Three to six bosons with a Yukawa potential: energy bounds

N bosons move in the three-dimensional continuum at zero total momentum, with H = Σpᵢ²/2m + Σv(rᵢⱼ) and
v(r) = −3 exp(−r)/r.
Units are ħ = m = 1. Bound the ground-state energy E for N = 3 to 6, and decide which clusters are stable.

Bounds and ranges are rounded outwards (lower ends down, upper ends up), with pair levels rounded down, and ⟨h⟩ and its terms up. Percentages come from the printed numbers, and those after ≤ are rounded up.

Pair bounds. E is at least the number of pairs times the lowest level of h = −a∇² + v. Dropping each pair's overall motion gives a = 1/(N − 1); the Hall–Post identity Σ(pᵢ − pⱼ)² = NΣpᵢ² − (Σpᵢ)² drops nothing and gives a = 2/N. From above, exp(−Σrᵢⱼ²/2Ns) gives each pair ⟨h⟩ = 3a/4s + ⟨v⟩. Percentages are gaps to the best upper bound, relative to its size.

N = 3. With a = 0.5, E ≥ 3 × (−2.132) = −6.396 (108%); with a ≈ 0.6667, E ≥ 3 × (−1.182) = −3.546 (15%, 0.01 s). At s = 0.232, E ≤ 3 × (2.156 − 2.846) = −2.070; a function of Σrᵢⱼ² reaches −2.780.

N = 4. With a ≈ 0.3333, E ≥ 6 × (−4.20) = −25.20 (131%); with a = 0.5, E ≥ 6 × (−2.14) = −12.84 (18%, <0.01 s). At s = 0.115, E ≤ 6 × (3.261 − 4.724) = −8.778; a function of Σrᵢⱼ² reaches −10.057.

N = 5. With a = 0.25, E ≥ 10 × (−6.35) = −63.50 (137%); with a = 0.4, E ≥ 10 × (−3.15) = −31.50 (17%, 0.01 s). At s = 0.0697, E ≤ 10 × (4.305 − 6.607) = −23.020; a function of Σrᵢⱼ² reaches −25.031.

N = 6. With a = 0.2, E ≥ 15 × (−8.53) = −127.95 (139%); with a ≈ 0.3333, E ≥ 15 × (−4.20) = −63.00 (17%, 0.01 s). At s = 0.047, E ≤ 15 × (5.320 − 8.496) = −47.640; a function of Σrᵢⱼ² reaches −50.554.

Upper bounds from sums of K Gaussians exp(−Σcᵢⱼrᵢⱼ²), symmetrized as needed:
system | K | E ≤ | gap to the best lower bound | time
N = 3 | 1 | −2.075 | 48% | 0.01 s
N = 3 | 4 | −3.053 | 16% | 0.09 s
N = 3 | 12 | −3.076 | 15% | 0.3 s
N = 3 | 32 | −3.077 | 15% | 2.1 s
N = 4 | 1 | −8.78 | 37% | 0.01 s
N = 4 | 4 | −10.88 | 18% | 0.2 s
N = 4 | 10 | −10.92 | 18% | 1 s
N = 4 | 24 | −10.92 | 18% | 6.5 s
N = 5 | 1 | −23.02 | 32% | 0.03 s
N = 5 | 2 | −26.53 | 19% | 0.6 s
N = 5 | 6 | −26.79 | 18% | 3.4 s
N = 5 | 14 | −26.81 | 17% | 31 s
N = 6 | 1 | −47.66 | 29% | 0.2 s
N = 6 | 2 | −53.30 | 18% | 8.3 s
N = 6 | 4 | −53.59 | 18% | 32 s
N = 6 | 7 | −53.64 | 17% | 78 s
Temple's inequality is not used, as it needs ⟨H²⟩, which for this potential and these states was not available in closed form.

Uncertified moments, in h's lowest level / in the last trial state:
N | ⟨T⟩ | rms r | R: probability of r < R
3 | 8.107 / 7.599 | 0.9065 / 0.8783 | 0.27: 0.100 / 0.082; 0.67: 0.496 / 0.479; 1.7: 0.952 / 0.966
4 | 23.73 / 21.80 | 0.6344 / 0.6092 | 0.19: 0.095 / 0.070; 0.48: 0.501 / 0.477; 1.2: 0.956 / 0.974
5 | 51.67 / 46.95 | 0.4914 / 0.4701 | 0.15: 0.096 / 0.067; 0.37: 0.493 / 0.463; 0.9: 0.950 / 0.972
6 | 95.31 / 85.97 | 0.4023 / 0.3840 | 0.13: 0.108 / 0.073; 0.31: 0.506 / 0.474; 0.73: 0.948 / 0.973
Dividing ⟨h⟩'s excess by h's even-parity gap bounds the chance that a pair is outside that level: (−1.0256 + 1.182)/1.182 ≤ 14% for N = 3, (−1.820 + 2.14)/2.14 ≤ 15% for N = 4, (−2.681 + 3.15)/3.13 ≤ 15% for N = 5 and (−3.576 + 4.20)/4.09 ≤ 16% for N = 6.

Results. Two particles have energy in [−0.37102, −0.37101]. For N = 3, −3.546 ≤ E ≤ −3.077: it is 2.70 to 3.18 below its lowest break-up threshold. For N = 4, −12.84 ≤ E ≤ −10.92: it is 7.3 to 9.8 below its lowest break-up threshold. For N = 5, −31.50 ≤ E ≤ −26.81: it is 13.9 to 20.6 below its lowest break-up threshold. For N = 6, −63.00 ≤ E ≤ −53.64: it is 22 to 37 below its lowest break-up threshold.